LiHe₃⁸⁺ as two crossed pairs: a lower bound from the local energy, built term by term

An electron moves around these fixed nuclei, with positions (x, y, z) in bohr:
  1: charge 3 at (0.22, 0, 0.264)
  2: charge 2 at (−0.13, 0.35, −0.578)
  3: charge 2 at (−0.13, −0.35, −0.578)
  4: charge 2 at (−0.48, 0, 0.264)
E is the ground-state energy. In atomic units, without the constant repulsion between the nuclei, H = −∇²/2 + V, where V is the sum over the nuclei of −(charge)/(distance from the nucleus). Write Δ for ∇².
A variational calculation with many Gaussians gives E ≈ −12.26 (computed). The task is to prove a lower bound without a basis set.

Terms that are alike share a coefficient, and are written as sums:
  Σ is over all the nuclei
  Σ_A is over nucleus 1
  Σ_B is over nuclei 2 and 3
  Σ_C is over nucleus 4
  Σ_K is over the pair (1, 4), 0.70 apart
  Σ_L is over the pair (2, 3), 0.70 apart
  Σ_M is over the pairs (1, 2) and (1, 3), 0.98 apart
  Σ_N is over the pairs (2, 4) and (3, 4), 0.98 apart
Inside a sum, a is the electron's distance from the first nucleus and b from the second. So |∇a| = 1 and Δa = 2/a, and c = ∇a·∇b is the cosine of the angle between the directions to the two nuclei. Also r² = x² + y² + z².

The local energy of φ = exp(−S) is
  W = Hφ/φ = V + ΔS/2 − |∇S|²/2.
For any state ψ, integration by parts gives ⟨ψ|H − W|ψ⟩ = ∫|∇ψ − ψ∇φ/φ|²/2 ≥ 0, so E ≥ inf W (Barta's inequality). Here S must be finite inside the region. It may have cusps, but no kink across a surface, which would add a delta function to W. W is concave in the coefficients of S, so optimizing them is a convex problem with one constraint for each configuration, and only a few constraints are active. Adding a multiple of f to S changes W at the rate Δf/2 − ∇S·∇f. It can raise the best bound by at most its coefficient times the sum of these rates, weighted by the active constraints' Lagrange multipliers. Limits are for ε → 0⁺. Where W diverges, the constraint is that its leading coefficient is not negative, and the rates are those of that coefficient. The rates use the printed coefficients. Multipliers and optimized values are only computed. The multipliers add up to 1, apart from those where W diverges, and negligible ones are left out. “Proved” means that W ≥ the bound was verified for all configurations by interval arithmetic on boxes, with 1/r as a coordinate far away, and with each pole bounded through its coefficient. Proved bounds are rounded down, and the gaps and their percentages come from the bounds and E as printed.

Start with S = α Σ_A(a) + β Σ_B(a) + γ Σ_C(a), a product of orbitals on all the nuclei. W's poles at the nuclei must not be negative, so α ≥ 3, β ≥ 2 and γ ≥ 2. But far away all the ∇a are parallel, so |∇S|² tends to at least 81, and the best bound is only −81/2. S needs each cusp only near its own nucleus.

Each new term comes from a scan of simple ones, with additive constants sized from the variational calculation. Every candidate in turn is added, with all the coefficients roughly optimized, and one is picked by how close its bound comes to the computed E, with a penalty for a long formula. The other candidates shown are sampled afterwards, favouring those that gain, but leaving out any that beat it or nearly tie. Pairs of the candidates shown are tried too, though some may be skipped. A pair is kept only if it looks clearly better than those tried that include the term picked and have no tiny coefficient. The search also tries dropping a term that it added earlier, or changing any additive constant in it. These tries are reported only when they are adopted.

Round 1. About 350 candidates are tried for a term δf, including these:
  f = ln(Σ_A(exp(−4a)) + Σ_B(exp(−4a)) + 0.5 Σ_C(exp(−4a))).
  f = Σ_A(√(0.2 + a²)), Δf = Σ_A(3/√(0.2 + a²) − a²/((0.2 + a²)√(0.2 + a²))).
  f = ln(2 Σ_A(exp(−1.5a)) + Σ_B(exp(−1.5a)) + Σ_C(exp(−1.5a))).
  f = 1/(0.5 + r²), Δf = 8r²/(0.5 + r²)³ − 6/(0.5 + r²)².
  f = Σ_M((a − b)³), Δf = Σ_M(−6a²/b + 30a + 6b²/a − 30b − 12ac + 12bc).
With all the coefficients optimized again:
  f | best δ | bound
  ln(Σ_A(exp(−4a)) + Σ_B(exp(−4a)) + 0.5 Σ_C(exp(−4a))) | −0.57 | −13.4
  Σ_A(√(0.2 + a²)) | −0.78 | −33.8
  ln(2 Σ_A(exp(−1.5a)) + Σ_B(exp(−1.5a)) + Σ_C(exp(−1.5a))) | −3.2 | −12.7
  1/(0.5 + r²) | no gain (meaning under about 1% of what is left to gain)
  Σ_M((a − b)³) | no gain
Keep ln(2 Σ_A(exp(−1.5a)) + Σ_B(exp(−1.5a)) + Σ_C(exp(−1.5a))), so that S = α Σ_A(a) + β Σ_B(a) + γ Σ_C(a) + δ ln(2 Σ_A(exp(−1.5a)) + Σ_B(exp(−1.5a)) + Σ_C(exp(−1.5a))).
With δ = −3.2, γ = −0.09, β = −0.16 and α = −0.17, E ≥ −12.74 is proved, which leaves a gap of 0.48 to the computed E.
At the optimum, the active constraints are:
  (1) (0.267, 0.257, 0.195), 0.27 from nucleus 1: multiplier 0.58
  (2) (−0.66, 0, 0.27), 0.18 from nucleus 4: multiplier 0.21
  (3) (−0.14, 0, −0.04), 0.46 from nucleus 4: multiplier 0.16
  (4) (0.42, 0, 0.11), 0.25 from nucleus 1: multiplier 0.05

Round 2. About 340 candidates are tried for a term ηf, including these:
  f = ln(Σ(1/(1 + a))), for which, with m for the sum, ∇m = Σ((−1/(1 + a)²)∇a), Δm = Σ(2/(1 + a)³ − 2/(a(1 + a)²)) and Δf = Δm/m − |∇m|²/m².
  f = Σ_N(1/(0.2 + ab)), Δf = Σ_N(−2a/(b(0.2 + ab)²) − 2b/(a(0.2 + ab)²) − 2c/(0.2 + ab)² + 2a²/(0.2 + ab)³ + 2b²/(0.2 + ab)³ + 4abc/(0.2 + ab)³).
  f = Σ_N(1/(0.5 + ab)), Δf = Σ_N(−2a/(b(0.5 + ab)²) − 2b/(a(0.5 + ab)²) − 2c/(0.5 + ab)² + 2a²/(0.5 + ab)³ + 2b²/(0.5 + ab)³ + 4abc/(0.5 + ab)³).
  f = √(0.5 + r²), Δf = 3/√(0.5 + r²) − r²/((0.5 + r²)√(0.5 + r²)).
  f = ln(Σ(1/(0.2 + a))), for which, with m for the sum, ∇m = Σ((−1/(0.2 + a)²)∇a), Δm = Σ(2/(0.2 + a)³ − 2/(a(0.2 + a)²)) and Δf = Δm/m − |∇m|²/m².
With all the coefficients optimized again:
  f | rates at (1), (2), (3), (4) | weighted sum | best η | bound
  ln(Σ(1/(1 + a))) | 0.30, 0.37, −0.80, 0.38 | 0.14 | 1.3 | −12.59
  Σ_N(1/(0.2 + ab)) | 6.1, 18, −11, 7.1 | 5.9 | 0.0026 | −12.71
  Σ_N(1/(0.5 + ab)) | 2.9, −0.47, −4.8, 3.8 | 1.0 | 0.014 | −12.71
  √(0.5 + r²) | 0.30, −1.5, 1.9, 0.16 | 0.17 | 0.80 | −12.61
  ln(Σ(1/(0.2 + a))) | 1.5, 1.0, −0.66, 1.7 | 1.1 | 0.055 | −12.67
Keep ln(Σ(1/(1 + a))), so that S = α Σ_A(a) + β Σ_B(a) + γ Σ_C(a) + δ ln(2 Σ_A(exp(−1.5a)) + Σ_B(exp(−1.5a)) + Σ_C(exp(−1.5a))) + η ln(Σ(1/(1 + a))).
With η = 1.27, δ = −3.58, γ = 0.007, β = −0.05 and α = −0.26, E ≥ −12.6 is proved, which leaves a gap of 0.34.
At the optimum, the active constraints are:
  (1) (0.49, 0, 0.14), 0.30 from nucleus 1: multiplier 0.35
  (2) (−0.12, 0, −0.02), 0.44 from nucleus 1: multiplier 0.32
  (3) (0.31, 0.29, 0.24), 0.30 from nucleus 1: multiplier 0.23
  (4) (−0.55, 0, 0.29), 0.075 from nucleus 4: multiplier 0.08
  (5) (0.1/ε, 0, 1/ε), far away: multiplier 0.02

Round 3. About 330 candidates are tried for a term ζf, including these:
  f = Σ_L((a − b)²/(a + b)²), Δf = Σ_L(4(a − b)/(a(a + b)²) − 4(a − b)/(b(a + b)²) + 4(1 − c)/(a + b)² − 4(a − b)²/(a(a + b)³) − 4(a − b)²/(b(a + b)³) + 12(1 + c)(a − b)²/(a + b)⁴).
  f = Σ_M((a − b)⁴), Δf = Σ_M(8(a − b)³/a − 8(a − b)³/b + 24(1 − c)(a − b)²).
  f = ln(0.5 + r²), Δf = 6/(0.5 + r²) − 4r²/(0.5 + r²)².
  f = Σ_N(ln(0.2 + (a − b)²)), Δf = Σ_N(4(a − b)/(a(0.2 + (a − b)²)) − 4(a − b)/(b(0.2 + (a − b)²)) + 4(1 − c)/(0.2 + (a − b)²) + 8(a − b)²(c − 1)/(0.2 + (a − b)²)²).
  f = √(0.2 + r²), Δf = 3/√(0.2 + r²) − r²/((0.2 + r²)√(0.2 + r²)).
With all the coefficients optimized again:
  f | rates at (1), (2), (3), (4), (5) | weighted sum | best ζ | bound
  Σ_L((a − b)²/(a + b)²) | 0.12, 0.65, −0.039, 0.11, 0 | 0.25 | 0.015 | −12.58
  Σ_M((a − b)⁴) | 7.6, 1.8, 4.3, 0.96, 0 | 4.3 | 0.0096 | −12.56
  ln(0.5 + r²) | −1.4, 5.3, −0.98, −2.9, 0 | 0.75 | 0.22 | −12.51
  Σ_N(ln(0.2 + (a − b)²)) | 11, 16, 7.4, −40, 0 | 7.5 | 0.014 | −12.54
  √(0.2 + r²) | −0.71, 2.9, −0.47, −1.6, −5.0 | 0.34 | 0.44 | −12.49
Keep √(0.2 + r²), so that S = α Σ_A(a) + β Σ_B(a) + γ Σ_C(a) + δ ln(2 Σ_A(exp(−1.5a)) + Σ_B(exp(−1.5a)) + Σ_C(exp(−1.5a))) + η ln(Σ(1/(1 + a))) + ζ√(0.2 + r²).
With ζ = 0.43, η = 1.26, δ = −3.77, γ = −0.126, β = −0.211 and α = −0.537, E ≥ −12.51 is proved, which leaves a gap of 0.25.
At the optimum, the active constraints are:
  (1) (0.17, 0.37, 0.22), 0.38 from nucleus 1: multiplier 0.48
  (2) (−0.31, 0, −0.1), 0.40 from nucleus 4: multiplier 0.21
  (3) (0.45, 0, 0.06), 0.31 from nucleus 1: multiplier 0.19
  (4) (−0.6, 0, 0.22), 0.13 from nucleus 4: multiplier 0.1
  (5) (0.1/ε, 0, 1/ε), far away: multiplier 0.02
  (6) (0.22 + ε, 0, 0.264), on nucleus 1: εW → α − 1.07δ − 0.385η − 3 (to three digits), multiplier 0.47

Round 4. About 330 candidates are tried for a term κf, including these:
  f = ln(Σ(1/(0.2 + a)²)), for which, with m for the sum, ∇m = Σ((−2/(0.2 + a)³)∇a), Δm = Σ(6/(0.2 + a)⁴ − 4/(a(0.2 + a)³)) and Δf = Δm/m − |∇m|²/m².
  f = ln(0.1 Σ_A(exp(−4a)) + Σ_B(exp(−4a)) + Σ_C(exp(−4a))).
  f = ln(0.03 Σ_A(exp(−4a)) + Σ_B(exp(−4a)) + Σ_C(exp(−4a))).
  f = ln(Σ(a)), for which, with m for the sum, ∇m = Σ((1)∇a), Δm = Σ(2/a) and Δf = Δm/m − |∇m|²/m².
  f = Σ_K(a/(1 + b)), Δf = Σ_K(2/(a(1 + b)) − 2a/(b(1 + b)²) − 2c/(1 + b)² + 2a/(1 + b)³).
  f = ln(Σ_A(exp(−3a)) + 2 Σ_B(exp(−3a)) + Σ_C(exp(−3a))).
  f = Σ_L((a − b)⁴), Δf = Σ_L(8(a − b)³/a − 8(a − b)³/b + 24(1 − c)(a − b)²).
With all the coefficients optimized again:
  f | rates at (1), (2), (3), (4), (5), (6) | weighted sum | best κ | bound
  ln(Σ(1/(0.2 + a)²)) | 4.8, 0.80, 5.0, −11, 0, −9.0 | −1.9 | no gain
  ln(0.1 Σ_A(exp(−4a)) + Σ_B(exp(−4a)) + Σ_C(exp(−4a))) | 5.3, −0.47, 5.6, −16, 20, −2.0 | 1.4 | 0.025 | −12.474
  ln(0.03 Σ_A(exp(−4a)) + Σ_B(exp(−4a)) + Σ_C(exp(−4a))) | 4.7, −0.59, 5.5, −16, 20, −0.92 | 1.5 | 0.022 | −12.475
  ln(Σ(a)) | −1.13, 2.58, −1.20, −0.312, 0, 0.377 | −0.083 | −0.039 | −12.492
  Σ_K(a/(1 + b)) | −0.17, −0.56, −0.015, −5.1, 0, 0.59 | −0.43 | −0.21 | −12.446
  ln(Σ_A(exp(−3a)) + 2 Σ_B(exp(−3a)) + Σ_C(exp(−3a))) | 3.26, −0.910, 2.62, −7.04, 15.0, −2.25 | 0.41 | 0.18 | −12.454
  Σ_L((a − b)⁴) | 0.029, 0, 0, 0, 0, 0 | 0.014 | no gain
Keep Σ_K(a/(1 + b)), so that S = α Σ_A(a) + β Σ_B(a) + γ Σ_C(a) + δ ln(2 Σ_A(exp(−1.5a)) + Σ_B(exp(−1.5a)) + Σ_C(exp(−1.5a))) + η ln(Σ(1/(1 + a))) + ζ√(0.2 + r²) + κ Σ_K(a/(1 + b)).
With κ = −0.2, ζ = 0.36, η = 1.1, δ = −3.55, γ = −0.114, β = −0.179 and α = −0.246, E ≥ −12.451 is proved, which leaves a gap of 0.19.

Round 5. About 330 candidates are tried for a term νf, including these:
  f = ln(Σ_A(exp(−3a)) + 2 Σ_B(exp(−3a)) + Σ_C(exp(−3a))).
  f = Σ_A(ln(0.1 + a)), Δf = Σ_A(2/(a(0.1 + a)) − 1/(0.1 + a)²).
  f = ln(Σ(1/(0.2 + a)²)).
  f = Σ_K(a/(0.5 + b)), Δf = Σ_K(2/(a(0.5 + b)) − 2a/(b(0.5 + b)²) − 2c/(0.5 + b)² + 2a/(0.5 + b)³).
  f = x²y²/(0.5 + r²)², Δf = 2x²/(0.5 + r²)² + 2y²/(0.5 + r²)² − 44x²y²/(0.5 + r²)³ + 24r²x²y²/(0.5 + r²)⁴.
  f = ln(0.5 Σ_A(exp(−3a)) + Σ_B(exp(−3a)) + Σ_C(exp(−3a))).
  f = Σ_L(1/(0.5 + ab)), Δf = Σ_L(−2a/(b(0.5 + ab)²) − 2b/(a(0.5 + ab)²) − 2c/(0.5 + ab)² + 2a²/(0.5 + ab)³ + 2b²/(0.5 + ab)³ + 4abc/(0.5 + ab)³).
With all the coefficients optimized again:
  f | best ν | bound
  ln(Σ_A(exp(−3a)) + 2 Σ_B(exp(−3a)) + Σ_C(exp(−3a))) | 0.14 | −12.413
  Σ_A(ln(0.1 + a)) | 0.0066 | −12.439
  ln(Σ(1/(0.2 + a)²)) | no gain
  Σ_K(a/(0.5 + b)) | 0.046 | −12.440
  x²y²/(0.5 + r²)² | 0.030 | −12.441
  ln(0.5 Σ_A(exp(−3a)) + Σ_B(exp(−3a)) + Σ_C(exp(−3a))) | 0.075 | −12.427
  Σ_L(1/(0.5 + ab)) | no gain
Keep ln(Σ_A(exp(−3a)) + 2 Σ_B(exp(−3a)) + Σ_C(exp(−3a))), so that S = α Σ_A(a) + β Σ_B(a) + γ Σ_C(a) + δ ln(2 Σ_A(exp(−1.5a)) + Σ_B(exp(−1.5a)) + Σ_C(exp(−1.5a))) + η ln(Σ(1/(1 + a))) + ζ√(0.2 + r²) + κ Σ_K(a/(1 + b)) + ν ln(Σ_A(exp(−3a)) + 2 Σ_B(exp(−3a)) + Σ_C(exp(−3a))).
With ν = 0.14, κ = −0.2, ζ = 0.3, η = 1.14, δ = −4.08, γ = −0.164, β = −0.186 and α = −0.48, E ≥ −12.421 is proved, which leaves a gap of 0.16.

In all, S = −0.48 Σ_A(a) − 0.186 Σ_B(a) − 0.164 Σ_C(a) − 4.08 ln(2 Σ_A(exp(−1.5a)) + Σ_B(exp(−1.5a)) + Σ_C(exp(−1.5a))) + 1.14 ln(Σ(1/(1 + a))) + 0.3√(0.2 + r²) − 0.2 Σ_K(a/(1 + b)) + 0.14 ln(Σ_A(exp(−3a)) + 2 Σ_B(exp(−3a)) + Σ_C(exp(−3a)))
gives E ≥ −12.421. The gap is 1.3% of the binding energy, −E.